Ising star of seven spins with a mode that reaches one spin

With Pauli matrices X, Y, Z, and no cut-off on the quanta, whose energy is the unit,
H = h + a†a + gV(a + a†), g = 0.8,
h = 0.5(X₁ + X₂ + X₃ + X₄ + X₅ + X₆ + X₇) + 0.25(Z₁Z₂ + Z₁Z₃ + Z₁Z₄ + Z₁Z₅ + Z₁Z₆ + Z₁Z₇),
V = Z₆.
Enclose the lowest energy E.

Bounds are rounded outwards (lower ones down, upper ones up). Gaps come from the printed numbers.

h has the lowest level −3.699. With |A|² = A†A, dropping |a + gV|² leaves h − 0.64V² ≥ −4.339, where
V² = 1.
The bound ignores the commutators
C = [h, V] = −iY₆,
D = [V, C] = −2X₆,
C†C = 1.

Eigenstates have ⟨[H, Va]⟩ = ⟨(C − V)a − gV²⟩ = 0. Adding cg times this and its adjoint turns the square into |a + g(1 − c)V − gcC|², and leaves h − g²[(1 + c²)V² − c(1 − c)D + c²C†C]. Its lowest level, a lower bound on E for any c, is at least −4.213 at c = 0.15, −4.197 at 0.2, −4.193 at 0.25, −4.202 at 0.3 and −4.257 at 0.4 (near the best of eleven values tried, 60 ms in all). For c = 0.25 the operator is
h − 0.68V² + 0.12D − 0.04C†C = −0.72 + 0.5(X₁ + X₂ + X₃ + X₄ + X₅ + X₇) + 0.26X₆ + 0.25(Z₁Z₂ + Z₁Z₃ + Z₁Z₄ + Z₁Z₅ + Z₁Z₆ + Z₁Z₇).

The adiabatic bound works with the coordinate q = (a + a†)/2 instead. The zero-point energy of an oscillator of frequency κ gives a†a ≥ (1 − κ²)q² − (1 − κ)/2, and what is left can be minimized at each q. The lowest level of h + 1.6qV is concave in q, so it lies above its chords, and its slope is at most 1.6 in size. At q = 0, ±0.2, …, ±1 it is at least −3.699, −3.807, −4.041, −4.32, −4.616, −4.921. With κ = 0.35 the worst piece is −3.396 − 1.525q + 0.8775q² − 0.325, at q ≈ 0.869, so E ≥ −4.384. A finer and wider grid gives −4.383 at κ = 0.35, and a coherent state at q = 0.75 gives E ≤ −3.977.

Ritz gives −3.989 with 1 quantum, −4.068 with 2 and −4.09528 with 4. From below, E ≥ x if every 128×128 pivot Fₙ = h + n − x − (n + 1)g²VFₙ₊₁⁻¹V is positive, where a completed square shows Fₙ ≥ n/2 for large n. With that and Ritz at 16 quanta, E is in [−4.0961172, −4.0961171] (0.3 s). Relative to the shift from h's level (≈ 0.397) the gaps are 61% (square), 24% (commutator) and 72% (adiabatic).

uncertified means | h | D
lowest level at c = 0 | −3.70 | 1.92
at c = 0.25 | −3.69 | 1.84
Ritz state, with ⟨a†a⟩ ≈ 0.36 | −3.53 | 1.18

As g varies, with the lower bounds on the left:
g | square | commutator (c) | adiabatic (κ) | E | coherent state
0.2 | −3.739 | −3.730 (0.25) | −3.749 (0.92) | [−3.720, −3.719] | −3.698
0.4 | −3.859 | −3.822 (0.25) | −3.882 (0.7) | [−3.786, −3.785] | −3.698
0.6 | −4.059 | −3.976 (0.25) | −4.095 (0.5) | [−3.907, −3.906] | −3.758
0.8 | −4.339 | −4.193 (0.25) | −4.383 (0.35) | [−4.097, −4.096] | −3.977
1.2 | −5.139 | −4.836 (0.2) | −5.188 (0.15) | [−4.763, −4.762] | −4.730
1.6 | −6.259 | −5.892 (0.1) | −6.309 (0.1) | [−5.839, −5.838] | −5.832